A ±J spin glass on the square lattice, repeating every 36 sites

The infinite square lattice consists of the integer points (x, y), with metric R² = x² + y². Spins σ = ±1 have H = −Σ J σσ′, with bonds on the pairs at R² = 1. The couplings have periods (6,0) and (0,6). Counting x from 0 along each row, the rows y = 0 to 5 of a cell are abcdef, ghijkl, mnopqr, stuvwx, yzABCD, FGKLMN. Two letters name a bond, which may cross into the next cell. Unless listed, J = 1.

Sample 1: J = −1 on bc, ci, dL, fN, gm, io, lr, ou, pq, sx, tz, vw, yD, BL, CD, FN.
Sample 2: J = −1 on af, aF, bh, ci, de, kl, kq, qw, sy, tu, tz, AB, BC, CM, FN, KL.
Sample 3: J = −1 on ab, bG, ek, eM, hn, jp, kq, pq, pv, qr, qw, st, sx, sy, uv, uA, vw, xD, AB, AK, CD, DN, FN, LM.
Sample 4: J = −1 on ef, gm, ij, kq, nt, ou, qr, wx, DN, GK.

Bound each sample's ground-state energy per cell, E₀, over all configurations of the infinite lattice.

Per cell, E = −S + 2W, where S is the sum of the strengths |J|, and W is that sum over the broken (positive) terms. A loop with a negative product of J is frustrated: it must break a bond. If such loops are weighted so that those through each term add to at most its strength, their total weight is at most W. Those tried here repeat no letter, and loops must close in the infinite lattice.

Sample 1 has S = 72. Its shortest candidates have 4 terms (ABLK, BCML, CDNM, bcKG, cdLK, cdji, deML, efNM, ghnm, hion, ijpo, jkqp, klrq, mrxs, nout, opvu, stzy, tuAz, vwCB, wxDC), and the best weights give W ≥ 11. Breaking bc, eM, hn, ij, kq, mr, ou, tz, BC, CD, KL in every cell would pay for these, but gives bhicKG no break. Allowing up to 6, 8 terms (56, 176 candidates) gives 34/3, 12.
The certificate puts weight 1 on bcKG, cdji, deML, hion, jkqp, opvu, tuAz, vwCB, ABLK, CDNM, glrxstnm, mrqwxDys. So E₀ ≥ −72 + 2·12 = −48.
Setting σ = +1 only on c, o, q, r, w, x, D, K, L, M, N breaks cd, eM, gm, kq, mr, no, op, tz, wC, AK, CM, GK, so W = 12 and E₀ = −48. The shortest loops proved 92% of W. A ground state can break terms with spare strength only at zero density, and here these are ab, af, ag, aF, bh, ef, ek, fl, fN, gh, kl, yz, yF, zG, FG, FN.

Sample 2 has S = 72. Its shortest candidates have 4 terms (CDNM, abGF, abhg, afNF, aflg, cdLK, cdji, deML, dekj, eflk, jkqp, nout, pqwv, qrxw, sxDy, uvBA, vwCB, yDNF), and the best weights give W ≥ 11. Breaking ab, cd, de, fl, fN, jp, no, qw, vB, yD, CD in every cell would pay for these, but gives afeMNF no break. Allowing up to 6, 8 terms (54, 178 candidates) gives 34/3, 12.
The certificate puts weight 1 on abhg, afNF, cdji, deML, eflk, jkqp, qrxw, sxDy, vwCB, CDNM, hiouAztn, mnopvuts. So E₀ ≥ −72 + 2·12 = −48.
Setting σ = +1 only on e, f, k, t, B, L, M, N breaks aF, bh, ci, dL, fl, jk, nt, qw, st, sy, vB, DN, so W = 12 and E₀ = −48. The shortest loops proved 92% of W. Strength is spare on bc, bG, cK, gl, gm, lr, mr, yz, yF, zG, AB, AK, BL, FG, GK, KL.

Sample 3 has S = 72. Its shortest candidates have 4 terms (BCML, abhg, afNF, bcKG, dekj, efNM, eflk, ghnm, hion, ijpo, jkqp, mnts, mrxs, sxDy, tuAz, uvBA, vwCB, zAKG), and the best weights give W ≥ 10.
The certificate puts weight 1 on abhg, afNF, bcKG, eflk, hion, jkqp, mnts, sxDy, uvBA, BCML. So E₀ ≥ −72 + 2·10 = −52.
Setting σ = −1 only on b, c, d, e, h, i, j, q, s, v, B, D, K, L breaks ef, gh, io, jk, ms, uA, yD, BC, FN, GK, so W = 10 and E₀ = −52.

Sample 4 has S = 72. Its shortest candidates have 4 terms (CDNM, bcKG, cdji, efNM, eflk, ghnm, glrm, ijpo, jkqp, mnts, opvu, wxDC, yDNF, zAKG), and the best weights give W ≥ 9. Breaking cd, ef, gm, jk, mn, op, yD, CD, GK in every cell would pay for these, but gives cijdLK no break. Allowing up to 6, 8 terms (50, 186 candidates) gives 9, 10.
The certificate puts weight 1 on bcKG, cdji, eflk, glrm, jkqp, mnts, opvu, afNDyzGF, qrxDCBvw, sxwCMNFy. So E₀ ≥ −72 + 2·10 = −52.
Setting σ = +1 on the whole cell breaks ef, gm, ij, kq, nt, ou, qr, wx, DN, GK, so W = 10 and E₀ = −52. The shortest loops proved 90% of W. Strength is spare on ab, ag, bh, de, dL, eM, gh, hi, hn, io, no, tu, tz, uA, zA, AB, AK, BL, KL, LM.

All this took 0.5 s, with the cell's loops already listed.